Barta's bound for the Heisenberg model on a 14-site fragment of the honeycomb lattice

For 14 spins 1/2, H = Σ Sᵢ·Sⱼ over 15 bonds: 1–2, 1–6, 2–7, 3–4, 3–8, 4–9, 5–6, 5–10, 6–11, 7–12, 8–13, 9–10, 9–14, 11–12, 13–14. Bound the lowest energy E with total Sᶻ = 0, and the step from E to the lowest energy with Sᶻ = 1.

Bounds are rounded outwards (lower ones down, upper ones up) unless marked “about”. Errors and the step's range come from the printed bounds.

Rotating the sublattice {1,3,5,7,9,11,13} by π about z (Marshall) makes every exchange element −1/2, so E ≥ min Hψ/ψ for any ψ > 0 on the 3432 configurations with 7 spins down. By Lieb–Mattis the ground state has spin (7 − 7)/2 = 0, so E is its energy. If a counts antiparallel bonds, ψ = 1 has Hψ/ψ = 3.75 − a. As a is at most 15 and averages 15×2×7×7/(14×13) = 105/13, −11.25 ≤ E ≤ −4.326.

Take ψ = tᵃ with t = 1.42. Exchanging an antiparallel bond's spins adds −½t^(the change in a) to the diagonal energy. The worst configuration at each a:
a | configurations | down spins of the worst | Hψ/ψ
15 | 2 | {1,3,5,7,9,11,13} | −3.75 − ½(9t⁻² + 6t⁻³) ≥ −7.030
14 | 4 | {2,3,5,6,9,12,13} | −3.25 − ½(1 + 2t⁻¹ + 8t⁻² + 3t⁻³) ≥ −6.962
13 | 26 | {1,3,7,9,10,11,13} | −2.75 − ½(t² + 4t⁻¹ + 8t⁻²) ≥ −7.151
12 | 72 | {2,4,6,8,9,10,12} | −2.25 − ½(t³ + 3 + 5t⁻² + 3t⁻³) ≥ −6.946
11 | 234 | {1,4,7…11} | −1.75 − ½(t³ + t² + 2 + 2t⁻¹ + 5t⁻²) ≥ −7.134
10 | 484 | {1,4,6,7,9,11,13} | −1.25 − ½(t³ + t² + t + 3 + t⁻¹ + 3t⁻²) ≥ −6.996
9 | 606 | {1,2,4,8,9,10,12} | −0.75 − ½(2t³ + t² + 4 + 2t⁻²) ≥ −7.118
8 | 644 | {2,3,5,7,10,12,13} | −0.25 − ½(2t³ + 2t² + 2 + 2t⁻²) ≥ −6.626
7 | 686 | {1,3…8} | 0.25 − ½(2t³ + 2t² + 2 + t⁻²) ≥ −5.878
6 | 336 | {2,3,5,7,8,10,12} | 0.75 − ½(2t³ + 4t²) ≥ −6.147
5 | 270 | {1…7} | 1.25 − ½(2t³ + 3t²) ≥ −4.638
4 | 44 | {1,2,4,5,6,9,10} | 1.75 − ½(2t³ + 2t²) ≥ −3.130
3 | 22 | {1,2,5,6,7,10,12} | 2.25 − ½(t³ + t + 1) ≥ −0.392
1 | 2 | {1,2,5,6,7,11,12} | 3.25 − ½(t²) ≥ 2.241
So E ≥ −7.151. Raising t worsens the row a = 11, and lowering it a = 13. Numerically, those values of a hold 18% and 21% of the true state's weight.

For comparison, H is the sum of the stars of 2 and 3 bonds around {1,3,5,7,9,11,13}, with the minima −(2 + 2)/4 and −(3 + 2)/4, so E ≥ −6×1 − 1.25 = −7.25.

The eigenvector certifies −6.58454 ≤ E ≤ −6.58453. Barta's and Rayleigh's bounds, each optimized, with parameters counted after symmetry and errors relative to that upper end:
  tᵃ (1 parameter): −7.142 (8.5%) and −6.251 (5.1%)
  a factor per bond (5 parameters): −6.928 (5.2%) and −6.298 (4.4%)
  + pairs at distance 2 (11 parameters, 0.1 s): −6.824 (3.6%) and −6.422 (2.5%)
  + all pairs (23 parameters, 0.2 s): −6.689 (1.6%) and −6.5808 (0.057%)
Rayleigh's best t is about 1.670, and at its unrounded value Barta's bound is about −9.5.

With 6 spins down, such functions give [−6.327, −6.13]. So by them alone the singlet–triplet gap lies between −6.327 + 6.5808 = 0.2538 and −6.13 + 6.689 = 0.559. That sector's eigenvector certifies [−6.14360, −6.14359], and the two eigenvectors narrow the difference to [0.44093, 0.44095].